Stretching zero-point energy of iodoethylene

Consider the 5 bonds of iodoethylene (SMILES C=CI), leaving out all other motion: 1 is C–I (2.116 Å, a = 1.48 Å⁻¹); 2 is C–C (1.330 Å, a = 1.85 Å⁻¹); 3 is C–H (1.092 Å, a = 1.93 Å⁻¹); 4 is C–H (1.093 Å, a = 1.91 Å⁻¹); 5 is C–H (1.096 Å, a = 1.92 Å⁻¹). With Δrᵢ a bond's extension and aᵢ its Morse parameter, let xᵢ = aᵢΔrᵢ ∈ ℝ, pᵢ = −i∂/∂xᵢ and yᵢ = 1 − exp(−xᵢ). Wilson's kinetic matrix and B3LYP/def2-SVP force constants, rounded and without couplings under 0.4%, give symmetric matrices g and f. In cm⁻¹, H = p·gp + y·fy, with

p·gp = 3.37p₁² + 9.62p₂² + 67.5p₃² + 66.1p₄² + 66.8p₅² − 4.3p₁p₂ − 3p₁p₃ − 5.6p₂p₃ − 5.4p₂p₄ − 4.9p₂p₅ − 4.8p₄p₅,
y·fy = 27800y₁² + 73400y₂² + 38100y₃² + 38900y₄² + 37800y₅² + 6500y₁y₂ + 430y₁y₃ − 320y₁y₅ + 520y₂y₃ + 880y₂y₄ + 1100y₂y₅.

Bound its lowest eigenvalue E. All claims are about this model, not about experiment.

Bounds, including any figure marked "at least", are rounded outwards (lower ones down, upper ones up); within lower bounds, ε and d·η/2 are rounded up, and the bonds' energies down. The percentages below come from the printed numbers.

Uncoupled, each bond would be a Morse oscillator with energy √(gᵢᵢfᵢᵢ) − gᵢᵢ/4, in all 305.239 + 837.897 + 1586.793 + 1586.999 + 1572.337 = 5889.265. Since |2gᵢⱼpᵢpⱼ| ≤ ε(gᵢᵢpᵢ² + gⱼⱼpⱼ²) for ε = |gᵢⱼ|/√(gᵢᵢgⱼⱼ), and likewise for f, paying for the cross terms leaves the shares (0.522, 0.307, 0.79, 0.855, 0.866) of the gᵢᵢ and (0.916, 0.903, 0.988, 0.991, 0.984) of the fᵢᵢ. So E ≥ 211.21 + 441.69 + 1403.46 + 1461.9 + 1452.4 = 4970.66, and with one quantum in bond 1 the next level is at least 5390.44.

Completing a square with any vector field F(x) gives p·gp ≥ div F − F·g⁻¹F. Take F = N(y − η) for a matrix N with diagonal d, so that div F = Σdᵢ(1 − yᵢ), and put η = f⁻¹d/2. What remains is a quadratic form, and

E ≥ tr N − d·η/2 whenever f − Nᵀg⁻¹N ⪰ 0.

For N = diag(170.2, 549.5, 1475.9, 1497.6, 1490.9) that matrix has the pivots 17500, 33600, 3050, 2990, 7.26, and E ≥ 5184.1 − 44.46. The choice N = √(gf) makes the matrix vanish. Its trace is half the sum of the harmonic frequencies 557.1, 1645.4, 3140.4, 3214.4, 3252.0, which before their rounding is at least 5904.573. It has d = (286.30, 826.70, 1602.03, 1601.93, 1587.61) and η = (0.00451, 0.00508, 0.0210, 0.0205, 0.0209), whose unrounded values give d·η/2 ≤ 52.611.

From above, take the product of exp(−bᵢ(1 − mᵢ)xᵢ + bᵢyᵢ), with b = (90.83, 87.35, 23.76, 24.26, 23.79) and means ⟨y⟩ = m = (0.00486, 0.00515, 0.021, 0.0206, 0.021). Its energy is 2918.53 (kinetic) + 2918.19 (variances) + 53.03 (m·fm). Ritz's method multiplies it by polynomials in y. Each distance below is to the best opposite bound, 5851.962 or 5852.059, relative to the anharmonic correction 52.611.

method | bound | distance | time
N diagonal | ≥ 5139.64 | 1350% | 20 ms
N on bonds that meet (17 entries) | ≥ 5845.9 | 12% | 30 ms
N full (25 entries) | ≥ 5851.962 | 0.18% | 8 ms
degree 0 (1 function) | ≤ 5889.8 | 72% | 30 ms
degree 2 (21 functions) | ≤ 5853.6 | 3.1% | 40 ms
degree 4 (126 functions) | ≤ 5852.12 | 0.30% | 50 ms
degree 6 (462 functions) | ≤ 5852.062 | 0.19% | 60 ms
degree 8 (1287 functions) | ≤ 5852.059 | 0.18% | 90 ms

Temple's inequality cannot start, since 5390.44 is 462 below the trial energy. So 5851.962 ≤ E ≤ 5852.059 for iodoethylene, and the uncoupled value is too high by at least 37.

Forcing some entries of N to zero, and maximizing its trace again, shows what the 5 kinds of pair with the largest |NᵢⱼNⱼᵢ| are worth; the loss is the fall in the lower bound. Couplings are relative to the geometric mean of the diagonal, and the correlation of the y's is the Ritz state's.

pairs | bonds | in g | in f | correlation | loss
(1,2) | C–I, C–C | −0.378 | 0.072 | −0.210 | 170
(2,3) | C–C, C–H | −0.110 | 0.005 | −0.055 | 110
(2,4) | C–C, C–H | −0.107 | 0.008 | −0.056 | 99
(2,5) | C–C, C–H | −0.097 | 0.010 | −0.052 | 84
(4,5) | C–H, C–H | −0.036 | 0 | −0.018 | 58

For other masses, recalculate the full N, and the Ritz value at degree 8 with b and m adapted to the new g. A deuteron on bond 3 makes g₃₃ = 36.37 and 5428.70 ≤ E ≤ 5428.82. A deuteron on bond 4 makes g₄₄ = 35.61 and 5430.17 ≤ E ≤ 5430.28. A deuteron on bond 5 makes g₅₅ = 35.99 and 5434.58 ≤ E ≤ 5434.69. In this model deuterium therefore prefers bond 3 (C–H), by at least 1.3 cm⁻¹.

Gaps and ratios use the printed bounds unless stated. Intermediate decimals and uncertified values are each rounded from full precision. The final lower bound is that of the full N, kept to eight decimals.